Blume–Capel model on the triangular bilayer, with J₁, J₁′, J₂, J₃, J₄ and D

The infinite triangular bilayer consists of the integer points (x, y, z) with z = 0 or 1, with metric R² = x² + xy + y² + z². Each site has a spin S = 0 or ±1, and H = Σ J SᵢSⱼ + Σ D Sᵢ², counting each pair once, with couplings labelled by symmetry class.

class | R² | example | pairs per site
1 | 1 | (0,0,0) to (1,0,0), Δz = 0 | 3
1′ | 1 | (0,0,0) to (0,0,1), Δz = ±1 | 1/2
2 | 2 | (0,0,0) to (1,0,1) | 3
3 | 3 | (0,0,0) to (1,1,0) | 3
4 | 4 | (0,0,0) to (2,0,0), Δz = 0 | 3

Bound the ground-state energy per site, E₀, for (J₁, J₁′, J₂, J₃, J₄, D) = (20, 21, −20, −7, 6, 21), (5, 3, −1, 1, 1, 1), (−8, 5, 2, 5, 2, 16) and (1, −1, −1, 1, 1, −1).

With spatial averages Q = ⟨S²⟩ and C = ⟨SᵢSⱼ⟩, the energy per site is E = 3J₁C₁ + (1/2)J₁′C₁′ + 3J₂C₂ + 3J₃C₃ + 3J₄C₄ + DQ. An inequality that holds in every state of a small cluster can be averaged over all the cluster's symmetry images. That makes it a linear constraint on these moments in any configuration, periodic or not. Below, a, b, c, … are the values on a cluster's sites, in order, and brackets give the classes of their pairs. Each step adds a constraint that the last optimum violates, and minimizes E again. The steps were picked from a wider search, with the final certificate known.

For (20, 21, −20, −7, 6, 21), E = 21Q + 60C₁ + (21/2)C₁′ − 60C₂ − 21C₃ + 18C₄. Term by term, E ≥ −339/2 at the moments (Q, C₁, C₁′, C₂, C₃, C₄) = (0, −1, −1, 1, 1, −1).
On the pair a (0,0,0), b (1,1,0) [in class 3], the integer N = a−b has ⟨N⟩ = 0 and ⟨N²⟩ = 2Q − 2C₃, so N(N−1) ≥ 0 gives L₁ = Q − C₃ ≥ 0. It was −1 at the last optimum; now linear programming gives E ≥ −297/2 at (0, −1, −1, 1, 0, −1).
On (0,0,0), (1,0,1) [in class 2], (a−b)(a−b−1) ≥ 0 gives L₂ = Q − C₂ ≥ 0. It was −1, but (1, −1, −1, 1, 1, −1) still reaches −297/2.
On the right triangle a (0,0,0), b (2,0,0), c (1,0,1) [ac, bc in class 2; ab in 4], (2c−a−b)(2c−a−b−1) ≥ 0 gives L₃ = 3Q − 4C₂ + C₄ ≥ 0. It was −2; now E ≥ −237/2 at (1, −1, −1, 1/2, 1, −1).
On (0,0,0), (1,0,0), (0,1,0) [all pairs in class 1], ab + ac + bc ≥ −1 in all 3³ states, so L₄ = 1 + 3C₁ ≥ 0. It was −2; now E ≥ −157/2 at (1, −1/3, −1, 1/2, 1, −1).
On (0,0,0), (0,1,0), (1,0,1) [ab in 1; ac, bc in 2], ab − ac − bc ≥ −1 in all 3³ states, so L₅ = 1 + C₁ − 2C₂ ≥ 0. It was −1/3; now E ≥ −137/2 at (7/9, −1/3, −1, 1/3, 7/9, −1).
On (0,0,0), (2,0,0), (0,2,0) [all pairs in class 4], ab + ac + bc ≥ −1 in all 3³ states, so L₆ = 1 + 3C₄ ≥ 0. It was −2; now E ≥ −113/2 at (5/9, −1/3, −1, 1/3, 5/9, −1/3).
The certificate is E + 113/2 = 21L₁ + 10L₄ + 30L₅ + 6L₆ + (21/2)(1 + C₁′), in which no term is negative. From above, a search of periodic cells suggests S = −1 at (0,0,0), (0,1,0), (1,0,1); otherwise S = +1, with periods (1,1,0), (−1,2,0) (6-site cell). Per cell SᵢSⱼ sums to −6 over 18, −3 over 3, 6 over 18, 18 over 18 and −6 over 18 pairs, and the moments are (1, −1/3, −1, 1/3, 1, −1/3), so E₀ = −113/2.
Relative to the ordering energy (a uniformly random configuration’s energy minus this one’s), 14 + 113/2 = 141/2, the gap went 160%, 130%, 130%, 88%, 31%, 17%, 0, and dropping one constraint reopens it to 13% (L₁), 28% (L₄), 28% (L₅) or 17% (L₆). The simpler choice of S = −1 where y + z ≡ 0 mod 2; otherwise S = +1 (4-site cell) has moments (1, −1/3, −1, 1/3, −1/3, 1), so the certificate's nonzero terms are L₁ = 4/3 and L₆ = 4, and it lies 21·(4/3) + 6·4 = 52 above the lower bound.

For (5, 3, −1, 1, 1, 1), E = Q + 15C₁ + (3/2)C₁′ − 3C₂ + 3C₃ + 3C₄. With L₁ to L₆, E ≥ −197/18 at (5/9, −1/3, −1, 1/3, −1, −1/3).
On (0,0,0), (1,1,0), (1,0,1) [ac, bc in 2; ab in 3], (2c−a−b)(2c−a−b−1) ≥ 0 gives L₇ = 3Q − 4C₂ + C₃ ≥ 0. It was −2/3; now E ≥ −193/18 at (7/9, −1/3, −1, 1/3, −1, −1/3).
On (2,0,0), (0,1,0), (1,2,0) [all pairs in class 3], ab + ac + bc ≥ −1 in all 3³ states, so L₈ = 1 + 3C₃ ≥ 0. It was −2; now E ≥ −161/18 at (5/9, −1/3, −1, 1/3, −1/3, −1/3).
On (0,0,0), (0,0,1) [in class 1′], a² + b² + 2ab ≥ 0 in all 3² states, so L₉ = Q + C₁′ ≥ 0. It was −4/9; now E ≥ −17/2 at (1, −1/3, −1, 1/3, −1/3, −1/3).
On a (0,−1,0), b (−1,0,0), c (0,0,0), d (1,0,0), e (0,1,0), add these lines, whose means follow the arrows:
  ab + ac + bc + cd + ce + de → 6C₁
  ad + be → 2C₃
  ae + bd → 2C₄
Over 3⁵ states the least sum is −2, so L₁₀ = 1 + 3C₁ + C₃ + C₄ ≥ 0. It was −2/3; now E ≥ −13/2 at (1, −1/3, −1, 1/3, −1/3, 1/3).
The certificate is E + 13/2 = (3/2)L₄ + (3/2)L₅ + L₉ + 3L₁₀ + (1/2)(1 + C₁′). Take S = −1 where x − y + 2z ≡ 0, 1 mod 4; otherwise S = +1 (8-site cell). Per cell SᵢSⱼ sums to −8 over 24, −4 over 4, 8 over 24, 8 over 24 and −8 over 24 pairs, and the moments are (1, −1/3, −1, 1/3, 1/3, −1/3), so E₀ = −13/2.
Relative to the ordering energy, 2/3 + 13/2 = 43/6, the gap went 62%, 59%, 34%, 28%, 0, and dropping one constraint reopens it to 42% (L₄), 17% (L₅), 7.8% (L₉) or 28% (L₁₀). The simpler choice of S = −1 at (0,0,0), (0,1,1); S = +1 at (0,1,0), (0,0,1); otherwise S = 0, with periods (1,1,0), (−1,2,0) (6-site cell) has moments (2/3, −1/3, −2/3, 1/3, 2/3, −1/3), so the certificate's nonzero terms are L₁₀ = 1/3 and 1 + C₁′ = 1/3, and it lies 3·(1/3) + (1/2)·(1/3) = 7/6 above the lower bound.

For (−8, 5, 2, 5, 2, 16), E = 16Q − 24C₁ + (5/2)C₁′ + 6C₂ + 15C₃ + 6C₄. With L₁ to L₁₀, E ≥ −37 at (0, 1, 0, −1, −1/3, −1/3).
On (0,0,0), (1,0,0) [in class 1], (a−b)(a−b−1) ≥ 0 gives L₁₁ = Q − C₁ ≥ 0. It was −1; now E ≥ −47/2 at (1, 1, −1, −1, −1/3, −1/3).
On (0,0,0), (1,0,0), (2,0,0) [ab, bc in 1; ac in 4], (2b−a−c)(2b−a−c−1) ≥ 0 gives L₁₂ = 3Q − 4C₁ + C₄ ≥ 0. It was −4/3; now E ≥ −31/2 at (1, 1, −1, −1, −1/3, 1).
On a (1,−1,0), b (0,0,0), c (2,0,0), d (0,1,0), e (1,0,1), add:
  3e² + a² + c² + d² → 6Q
  4(ae + ce + de) + be → 13C₂
  3ad + 2(ac + cd) → 7C₃
  bc → C₄
Over 3⁵ states the least sum is −1, so L₁₃ = 1 + 6Q + 13C₂ + 7C₃ + C₄ ≥ 0. It was −22/3; now E ≥ −315/26 at (1, 1, −1, −17/39, −1/3, 1).
On (0,0,0), (1,0,0), (0,0,1) [ab in 1; ac in 1′; bc in 2], a² + c² − ab + 2ac − bc ≥ 0 in all 3³ states, so L₁₄ = 2Q − C₁ + 2C₁′ − C₂ ≥ 0. It was −22/39; now E ≥ −445/39 at (1, 1, −28/39, −17/39, −1/3, 1).
On a (1,−1,0), b (−1,0,0), c (0,0,0), d (1,0,0), e (2,0,0), f (0,1,0), add:
  6(c² + d²) + 4(b² + e²) + 2(a² + f²) → 24Q
  −4(ac + ad + cf + df) − 8cd − 10(bc + de) → −44C₁
  6af + 5(ab + ae + bf + ef) → 26C₃
  4(bd + ce) → 8C₄
Over 3⁶ states the least sum is −2, so L₁₅ = 1 + 12Q − 22C₁ + 13C₃ + 4C₄ ≥ 0. It was −28/3; now E ≥ −3261/676 at (1, 2/3, −333/338, −323/507, 3/13, −1/3).
On the sites of L₁₂, −ab + ac − bc ≥ −1 in all 3³ states, so L₁₆ = 1 − 2C₁ + C₄ ≥ 0. It was −2/3; now E ≥ −7/2 at (1, 1/3, −1, −1/3, −1/3, −1/3).
The certificate is E + 7/2 = (8/15)L₉ + (8/15)L₁₃ + (14/15)L₁₄ + (13/15)L₁₅ + 2L₁₆ + (1/10)(1 + C₁′). Take S = −1 where y + 2z ≡ 0, 1 mod 4; otherwise S = +1 (8-site cell). Per cell SᵢSⱼ sums to 8 over 24, −4 over 4, −8 over 24, −8 over 24 and −8 over 24 pairs, which matches the optimum, so E₀ = −7/2.
Relative to the ordering energy, 32/3 + 7/2 = 85/6, the gap went 236%, 141%, 85%, 61%, 56%, 9.3%, 0, and dropping one constraint reopens it to 31% (L₁₃), 1.2% (L₁₄), 56% (L₁₅) or 9.3% (L₁₆). Dropping just L₉ costs nothing. As C₄ = −1/3 + (664/45)L₉ − (26/45)L₁₃ − (338/45)L₁₄ + (14/45)L₁₅ + (1/3)L₁₆ + (4/15)(1 + C₁′), any configuration within ε of E₀ has −1/3 − (169/21)ε ≤ C₄ ≤ −1/3 + (83/3)ε.

For (1, −1, −1, 1, 1, −1), E = −Q + 3C₁ − (1/2)C₁′ − 3C₂ + 3C₃ + 3C₄. With L₁ to L₁₆, E ≥ −31/6 at (1, −1/9, 1, 4/9, −1/3, −1/3).
On the sites of L₇, ab − ac − bc ≥ −1 in all 3³ states, so L₁₇ = 1 − 2C₂ + C₃ ≥ 0. It was −2/9; now E ≥ −29/6 at (1, −1/9, 1, 1/3, −1/3, −1/3).
On the sites of L₁₄, ab − ac − bc ≥ −1 in all 3³ states, so L₁₈ = 1 + C₁ − C₁′ − C₂ ≥ 0. It was −4/9; now E ≥ −83/18 at (1, −1/9, 5/9, 1/3, −1/3, −1/3).
On a (1,0,0), b (2,0,0), c (0,1,0), d (2,1,0), e (0,2,0), f (1,2,0), g (1,1,1), add:
  ab + ac + bd + ce + df + ef → 6C₁
  −(ag + bg + cg + dg + eg + fg) → −6C₂
  ad + ae + bc + bf + cf + de → 6C₃
  af + be + cd → 3C₄
Over 3⁷ states the least sum is −3, so L₁₉ = 1 + 2C₁ − 2C₂ + 2C₃ + C₄ ≥ 0. It was −8/9; now E ≥ −7/2 at (1, −1/9, 1, −1/9, −1/3, −1/3).
The certificate is E + 7/2 = (1/2)L₆ + (3/2)L₁₉ + (1 − Q) + (1/2)(1 − C₁′). Take S = −1 where y ≡ 0, 1 mod 4; otherwise S = +1 (8-site cell). Per cell SᵢSⱼ sums to 8 over 24, 4 over 4, 8 over 24, −8 over 24 and −8 over 24 pairs, and the moments are (1, 1/3, 1, 1/3, −1/3, −1/3), so E₀ = −7/2.
Relative to the ordering energy, −2/3 + 7/2 = 17/6, the gap went 59%, 47%, 39%, 0, and dropping one constraint reopens it to 35% (L₆) or 39% (L₁₉). The simpler choice of S = −1 at (0,0,0), (0,1,1); S = +1 at (0,1,0), (0,0,1); otherwise S = 0, with periods (1,1,0), (−1,2,0) (6-site cell) has moments (2/3, −1/3, −2/3, 1/3, 2/3, −1/3), so the certificate's nonzero terms are L₁₉ = 2/3, 1 − Q = 1/3 and 1 − C₁′ = 5/3, and it lies (3/2)·(2/3) + 1/3 + (1/2)·(5/3) = 13/6 above the lower bound.

The searches whose results were kept took 0.8 s.